Quantum bond vibrations in a C₂₁H₁₅⁺ skeleton with two six-membered rings, one seven-membered ring and one eight-membered ring

In a Su–Schrieffer–Heeger model without Coulomb terms, 20 π electrons in all, each of spin ½, move on 21 carbon atoms, bonded along 1–2–3–4–5–6–7–8–9–10–11–12–13–1, 4–10, 7–17–16–15–14–8, 15–21–20–19–18–16. The one-electron matrix h has −t on each of the 24 bonds, and each t is the coordinate of its own untruncated oscillator, with the potential (t − 1)²/κ and the quantum ω. In units of an unstrained bond's hopping, κ = 0.6 and ω = 0.1. Enclose the ground energy E, counted from the free oscillators' zero-point energy.

Bounds are rounded outwards (lower ones down, upper ones up), and both terms of a bond's energy are rounded so as to lower it. The tables' gaps come from the printed numbers.

At t = 1, det(x + h) = x(x²⁰ − 24x¹⁸ + 243x¹⁶ − 1359x¹⁴ − 2x¹³ + 4615x¹² + 26x¹¹ − 9841x¹⁰ − 130x⁹ + 13137x⁸ + 318x⁷ − 10568x⁶ − 394x⁵ + 4689x⁴ + 222x³ − 951x² − 36x + 57). The occupied Hückel levels are −2.439, −2.198, −1.854, −1.604, −1.565, −1.365, −1.167, −1.071, −0.580, −0.284, which before rounding give −28.253. A Lewis structure that doubles 1–13, 3–4, 5–6, 7–17, 8–14, 9–10, 11–12, 15–21, 16–18, 19–20, at t = 1.6, gives E ≤ −10·2.6 = −26.

At any geometry the electrons' energy is at least −tr|X| − μ, with X = h − μ, and tr|X| ≤ tr(A + XA⁻¹X)/2 for every matrix A > 0. That is quadratic in the t's, so H lies above a set of softened harmonic oscillators. For μ = 0 and a diagonal A, each atom adds −A/2. A bond gains −ct², with c the mean of 1/A on its two atoms, and its ground energy is −c/(1 − κc) + (ω/2)(√(1 − κc) − 1).
A = 2.1, as in McClelland's bound, gives E ≥ −21·1.05 − 24(0.6667 + 0.0078) = −38.238. Better, take A = 2 on the 15 atoms with two bonds and 2.4 on the six atoms with three bonds:
nine bonds of type 2–2: c = 1/2, 1 − κc = 7/10, energy −0.7143 − 0.0082
twelve bonds of type 2–3: c = 11/24, 1 − κc = 29/40, energy −0.6322 − 0.0075
three bonds of type 3–3: c = 5/12, 1 − κc = 3/4, energy −0.5556 − 0.0067
So E ≥ −(15·2 + 6·2.4)/2 − 9·0.7225 − 12·0.6397 − 3·0.5623 = −38.0658.

From above, relaxing the bonds to t = 1 + κp, with p the bond order, moves the levels to −3.26, −2.94, −2.51, −2.20, −2.12, −1.88, −1.58, −1.46, −0.85, −0.52, at an elastic cost of 5.236. From the unrounded levels, that determinant gives E ≤ −33.434, and mixing in states with one phonon and one electron–hole pair gives E ≤ −33.509 (40 ms). The unrounded levels' HOMO–LUMO gap goes from 0.284 to 0.590. The tables give upper minus lower bound relative to the upper bound's gain over Hückel, here 5.256. The choice A = |X|, with μ at the Fermi level, makes the inequality exact at one geometry. At the relaxed one its diagonal is 1.77, 1.75, 1.73, 2.00, 1.79, 1.71, 2.11, 2.12, 1.67, 2.07, 1.71, 1.79, 1.74, 1.70, 2.14, 2.14, 1.70, 1.79, 1.85, 1.85, 1.79. The first two rows are worked above, and each later bound is a separate certificate with a full matrix A.
A | E ≥ | gap
a number | −38.238 | 90%
by number of bonds | −38.0658 | 87%
|X| with every t ≈ 1.35 | no bound: the oscillators are unstable | undefined
|X| at the relaxed geometry | −33.821 | 5.9%
optimized (40 ms) | −33.797 | 5.5%

At the relaxed geometry the comparison potential touches the true one and is convex, so for classical nuclei that geometry is the global minimum (to 10⁻⁶ in energy). The optimized A leaves frequencies of 0.41 to 0.86 times ω. Against the determinant it loses 0.363, 5.1% of that in the potential's minimum and 94.9% in zero-point energy, while the phonon admixture gains 0.075. Uncertified:
bonds | Hückel p | relaxed t | mean t in the lower bound
1–2 | 0.53 | 1.27 | 1.30
1–13 | 0.72 | 1.49 | 1.45
2–3 | 0.71 | 1.47 | 1.44
3–4 | 0.51 | 1.27 | 1.29
4–5 | 0.56 | 1.34 | 1.33
4–10 | 0.45 | 1.28 | 1.27
5–6 | 0.71 | 1.43 | 1.43
6–7 | 0.50 | 1.30 | 1.29
7–8 | 0.46 | 1.27 | 1.27
7–17 | 0.63 | 1.38 | 1.38
8–9 | 0.50 | 1.29 | 1.29
8–14 | 0.64 | 1.39 | 1.38
9–10 | 0.69 | 1.43 | 1.42
10–11 | 0.43 | 1.21 | 1.24
11–12 | 0.77 | 1.51 | 1.47
12–13 | 0.51 | 1.25 | 1.28
14–15, 16–17 | 0.57 | 1.35 | 1.35
15–16 | 0.50 | 1.30 | 1.30
15–21 | 0.55 | 1.32 | 1.32
16–18 | 0.55 | 1.31 | 1.32
18–19, 20–21 | 0.72 | 1.45 | 1.44
19–20 | 0.60 | 1.34 | 1.34

one change | range of relaxed t | E ≥, relaxed A | E ≥, optimized A | E ≤ | gap
ω = 0.03 | as above | −33.551 | −33.548 | −33.458 | 1.7%
ω = 0.3 | as above | −34.594 | −34.440 | −33.633 | 15%
ω = 0.5 | as above | −35.366 | −35.024 | −33.735 | 24%
ω = 1 | as above | −37.298 | −36.350 | −33.935 | 43%
κ = 0.1 | 1.04 to 1.08 | −29.189 | −29.187 | −29.126 | 7.0%
κ = 0.2 | 1.08 to 1.16 | −30.121 | −30.115 | −30.000 | 6.6%
κ = 0.3 | 1.12 to 1.24 | −31.049 | −31.038 | −30.874 | 6.3%
κ = 1.2 | 1.35 to 2.08 | unstable | −39.323 | −38.836 | 4.6%
κ = 1.5 | 1.41 to 2.37 | unstable | −42.115 | −41.530 | 4.4%